Sturmian bounds for LiHeH₂⁶⁺ as an uneven chain

Nuclei 1–4, of charges 1, 3, 1, 2, are fixed on the z axis at 0, 1.2, 2.4 and 4.2. An electron in ℝ³, at distances r₁, …, r₄ from them, has H = −½Δ − 1/r₁ − 3/r₂ − 1/r₃ − 2/r₄ in atomic units. We enclose its ground energy E.

Bounds are rounded outwards (lower ones down, upper ones up), and the ratios Mv/v up for E's lower bound and down for its upper one. Gaps and percentages of −E come from the printed bounds.

The point group is C∞v, and no two sites are equivalent. The table gives the distances Rᵢⱼ, the potential of the other charges Zⱼ, and ⟨H⟩ (rounded up) in each nucleus's own 1s orbital. Distances, overlaps and matrices are shown rounded, but used unrounded.
site | to 1 | to 2 | to 3 | to 4 | Σ Zⱼ/Rᵢⱼ | 1s energy
1 | 0 | 1.2 | 2.4 | 4.2 | 3.39 | −3.38
2 | 1.2 | 0 | 1.2 | 3 | 2.33 | −6.82
3 | 2.4 | 1.2 | 0 | 1.8 | 4.03 | −3.93
4 | 4.2 | 3 | 1.8 | 0 | 1.79 | −3.79
Site 2 gives E ≤ −6.82, and merging all 7 units of charge gives E ≥ −24.5.

In the inner product of −½Δ + k²/2, k/rᵢ = Σₙ Pᵢₙ/n, where Pᵢₙ projects on the n² Sturmians of shell n about site i (hydrogen orbitals, all with exponent k). So H ≥ −k²/2 exactly when K = Σ ZᵢPᵢₙ/n is at most k (Birman–Schwinger). Past shell N, replacing 1/n by 1/(N+1) raises K and gives a lower bound on E, while replacing it by 0 gives an upper bound. As Σₙ Pᵢₙ = 1, either leaves a finite matrix.

For N = 1, K ≤ 3.5 + ½Σ ZᵢPᵢ₁, and that sum's nonzero eigenvalues are those of Mᵢⱼ = S(Rᵢⱼ)Zⱼ, with the overlap S(R) = (1+kR)e^(−kR). For a positive v, the top one lies between the least and greatest (Mv)ᵢ/vᵢ (Collatz–Wielandt). At k = 5.1, S(1.2) = 0.016, S(1.8) = 0.0010 and the rest are under 0.0005. Here are M and a v:
M | 1 | 2 | 3 | 4 | v | Mv/v
1 | 1 | 0.047 | <0.001 | <0.001 | 1 | 1.048
2 | 0.016 | 3 | 0.016 | <0.001 | 1 | 3.032
3 | <0.001 | 0.047 | 1 | 0.002 | 1 | 1.050
4 | <0.001 | <0.001 | 0.001 | 2 | 1 | 2.002
So K ≤ 3.5 + 3.032/2 ≤ 5.1, and E ≥ −13.005.
For the upper bound, K ≥ Σ ZᵢPᵢ₁. At k = 3, S(1.2) = 0.126, S(1.8) = 0.029, S(2.4) = 0.0061, S(3) = 0.0012 and the rest are under 0.0005. Here are M and a v:
M | 1 | 2 | 3 | 4 | v | Mv/v
1 | 1 | 0.377 | 0.006 | <0.001 | 1 | 3.268
2 | 0.126 | 3 | 0.126 | 0.002 | 6 | 3.041
3 | 0.006 | 0.377 | 1 | 0.058 | 1 | 3.268
4 | <0.001 | 0.004 | 0.029 | 2 | 0 | –
So K reaches 3.041 ≥ 3, and E ≤ −4.5.

More shells, with k tuned, give these bounds in interval arithmetic. Only functions invariant under C∞v are needed, as the ground state is positive.
N | functions | tail 7/(N+1) | lower | upper | gap/(−E) | time
1 | 4 | 7/2 | −12.6 | −4.6 | 117% | 20 ms
2 | 12 | 7/3 | −9.44 | −5.06 | 64% | 20 ms
3 | 24 | 7/4 | −8.23 | −5.63 | 38% | 20 ms
4 | 40 | 7/5 | −7.68 | −5.94 | 26% | 20 ms
6 | 84 | 1 | −7.18 | −6.30 | 13% | 20 ms
8 | 144 | 7/9 | −7.01 | −6.58 | 6.3% | 40 ms
12 | 312 | 7/13 | −6.90 | −6.74 | 2.3% | 80 ms
16 | 544 | 7/17 | −6.870 | −6.796 | 1.1% | 0.3 s
20 | 840 | 1/3 | −6.858 | −6.815 | 0.63% | 0.6 s
From N = 12 to 20 the gap falls like N^−2.6. At N = 20 the printed upper bound still doesn't beat site 2's single orbital, −6.82. An uncertified Ritz calculation in 226 Gaussians gives −6.841.

A cut only misprices the weight beyond it. Here, uncertified, are the N = 20 trial state's weights ⟨Pᵢₙ⟩ in percent, the Gaussians' ⟨1/rᵢ⟩ = −∂E/∂Zᵢ, and the same derivative of the N = 2 lower bound.
site | n=1 | 2 | 3 | 4 | 5 | 6 | 7 | 8 | 9 | n>9 | ⟨1/rᵢ⟩ | at N=2
1 | 1.4 | 10.2 | 28.7 | 26.6 | 10.5 | 6.2 | 3.6 | 2.4 | 1.8 | 8.6 | 0.832 | 1.45
2 | 95.0 | 4.7 | 0.3 | <0.1 | <0.1 | <0.1 | <0.1 | <0.1 | <0.1 | <0.1 | 2.99 | 4.27
3 | 1.9 | 11.4 | 29.1 | 25.1 | 9.9 | 6.2 | 3.6 | 2.4 | 1.8 | 8.6 | 0.854 | 1.45
4 | <0.1 | <0.1 | 0.1 | 0.8 | 3.8 | 11.0 | 17.5 | 14.8 | 9.2 | 42.8 | 0.336 | 1.42
So ⟨−½Δ⟩ ≈ −6.841 + 0.832 + 3×2.99 + 0.854 + 2×0.336 ≈ 4.5. Cutting only some sites from 20 shells to 2 drops the lower bound from −6.858 to −8.417 for {4} (23% of −E), −7.161 for {1} (4.4%), −7.155 for {3} (4.4%) and −6.859 for {2} (0.015%).

Changing the charge of {2}, at N = 20:
charge | E
0.75 | [−3.099, −3.083]
1.5 | [−3.5128, −3.5065]
2.25 | [−4.886, −4.869]
3 | [−6.858, −6.815]
3.75 | [−9.401, −9.318]
4.5 | [−12.52, −12.37]
E is concave in it, with slope −⟨1/r₂⟩. So the chords from 3 to 2.25 and 3.75 prove 2.5 ≤ ⟨1/r₂⟩ ≤ 3.45.